Grand potential of free fermions on the medial martini lattice at T = 1/4

The infinite medial martini lattice has sites A to F in each cell (r₁,r₂). The bonds are A–B, A–C, A–E(1,−1), A–F(0,−1), B–C, B–D, B–E, C–D, C–F, D–E, D–F, E–F(−1,0) and their translates, where a bare letter means cell 0. Spinless fermions hop with the one-particle matrix h, whose elements are −1 on every bond, with site energies 2 on A, E, F and 0 on B, C, D measured from the chemical potential. With Boltzmann's constant 1, bound W = 1/2 − T ln 2 − Ω, where Ω is the grand potential per site.

Bounds are rounded outwards (lower ones down, upper ones up), and the gaps between them come from the printed numbers. The factor by which the site weights grow is rounded up to a multiple of 1/2.

Over h's eigenvalues ε, Ω = ⟨ε⟩/2 − T⟨ln 2cosh(ε/2T)⟩. So W is the mean of g(x) = (1/4) ln cosh(2√x) over the spectrum of x = h². As a sum of T ln(1 + x/ν²) over Matsubara frequencies ν, g has derivatives of alternating sign. The absolute entries of h map the site weights (3, 2, 2, 2, 3, 3) to (16, 10, 10, 10, 16, 16), at most 11/2 times as much, so x ≤ 121/4.

Summing the squares in a row of hᵏ gives the diagonal of h²ᵏ.
At A, E and F, h²: 2² + 4×1² = 8; h⁴: 8² + 2×3² + 2² + 8×1² = 94; h⁶: 24² + 2×13² + 2×10² + 6×2² + 10×1² = 1148; h⁸: 94² + 2×41² + 18² + 2×15² + 6×14² + 10×2² + 16×1² = 14204.
At B, C and D, h²: 4×1² = 4; h⁴: 4² + 3×2² + 6×1² = 34; h⁶: 2×10² + 2×7² + 7×2² + 8×1² = 334; h⁸: 34² + 2×19² + 18² + 2×15² + 4×14² + 10×2² + 16×1² = 3492.

For k = 0, 1, …, the moments mₖ = ⟨xᵏ⟩ begin 1, 6, 64, 741, 8848, 107636, 1327277, 16541636. The means of (121/4 − x)xᵏ begin 97/4, 235/2, 1195, 54269/4, 160016, 1928712.

A Gauss, Radau or Lobatto rule replaces the spectrum by a few weighted nodes with the same moments up to order K, fixing none, one or both ends of x's range as nodes. The others are the roots of a polynomial that is orthogonal under the weight which vanishes at those ends. The rule integrates a Hermite interpolant of g, whose remainder has one sign, so rules with a node at 0 give lower bounds and the others upper bounds.
K = 1: Lobatto gives (97/121) g(0) + (24/121) g(121/4), so W ≥ 0.511.
   Gauss gives g(6), so W ≤ 1.052.
K = 2: Radau gives (7/16) g(0) + (9/16) g(32/3), so W ≥ 0.821.
   Radau gives 0.95455 g(470/97) + (448/9857) g(121/4) ≈ 0.8852 + 0.1171, so W ≤ 1.003.
K = 3: Lobatto gives 0.4197 g(0) + 0.57537 g(478/47) + 0.004904 g(121/4) ≈ 0 + 0.8177 + 0.0126, so W ≥ 0.830.
   Gauss, from the roots of 4x² − 51x + 50, gives 0.53535 g((51 − √1801)/8) + 0.46465 g((51 + √1801)/8) ≈ 0.1863 + 0.7135, so W ≤ 0.900.
K = 4: Radau, from the roots of 350x² − 5664x + 17191, gives 0.3262 g(0) + 0.26921 g(4.0474) + 0.40463 g(12.135) ≈ 0 + 0.2242 + 0.6347, so W ≥ 0.858.
   Radau, from the roots of 80920x² − 1005831x + 886010, gives 0.52163 g(0.95411) + 0.477698 g(11.4758) + 0.0006719 g(121/4) ≈ 0.16696 + 0.72635 + 0.00173, so W ≤ 0.896.
K = 5: Lobatto, from the roots of x² − 15.5846x + 43.0325, gives 0.3129 g(0) + 0.2670 g(3.587) + 0.41997 g(11.998) + 0.0001211 g(121/4) ≈ 0 + 0.2066 + 0.6546 + 0.0003, so W ≥ 0.861.
   Gauss, from the roots of 5607x³ − 114422x² + 577380x − 296059, gives 0.4545 g(0.5768) + 0.2095 g(7.313) + 0.33598 g(12.518) ≈ 0.0992 + 0.2470 + 0.5361, so W ≤ 0.883.

Gaps are relative to the last row's midpoint, W ≈ 0.875, and some odd K are skipped.
K | W ≥ | W ≤ | gap/W
6 | 0.870 | 0.882 | 1.4%
7 | 0.8706 | 0.8767 | 0.70%
8 | 0.8723 | 0.8763 | 0.46%
10 | 0.87442 | 0.87499 | 0.065%
12 | 0.87467 | 0.87489 | 0.025%
14 | 0.874703 | 0.874777 | 0.0085%
16 | 0.874720 | 0.874747 | 0.0031%
18 | 0.8747226 | 0.8747309 | 0.00095%
20 | 0.8747249 | 0.8747271 | 0.00025%
These rules and 20 exact moments took 0.3 s. The high-temperature series begins 3 − 64/3 + 3952/15 − 171904/45 ≈ −3575, with growing terms. At K = 8, knowing only x ≤ 121/2 gives W ≤ 0.8765, and having no ceiling W ≤ 0.8767, which multiply the gap by 1.1 and 1.1.

Now reverse the hopping's sign on the A–F(0,−1) and C–D bonds.
At A and E, h²: 2² + 4×1² = 8; h⁴: 8² + 2×5² + 8×1² = 122; h⁶: 28² + 2×25² + 2×8² + 2×6² + 2×4² + 2×3² + 2×2² + 8×1² = 2300.
At B, h²: 4×1² = 4; h⁴: 4² + 2² + 6×1² = 26; h⁶: 2×8² + 2×5² + 5×4² + 3×2² + 8×1² = 278.
At C and D, h²: 4×1² = 4; h⁴: 4² + 3² + 2² + 5×1² = 34; h⁶: 14² + 8² + 7² + 3×6² + 5² + 2×4² + 2² + 8×1² = 486.
At F, h²: 2² + 4×1² = 8; h⁴: 8² + 2×5² + 2×3² + 2² + 6×1² = 142; h⁶: 32² + 2×25² + 2×14² + 5×4² + 2×3² + 8×1² = 2772.
The moments become 1, 6, 80, 1437, 84688/3, 570116, …, first differing at m₂. With the same K for both models, it takes K = 6 to prove that this lowers Ω, by W ≥ 0.8816 against the old bound to more digits, W ≤ 0.8813.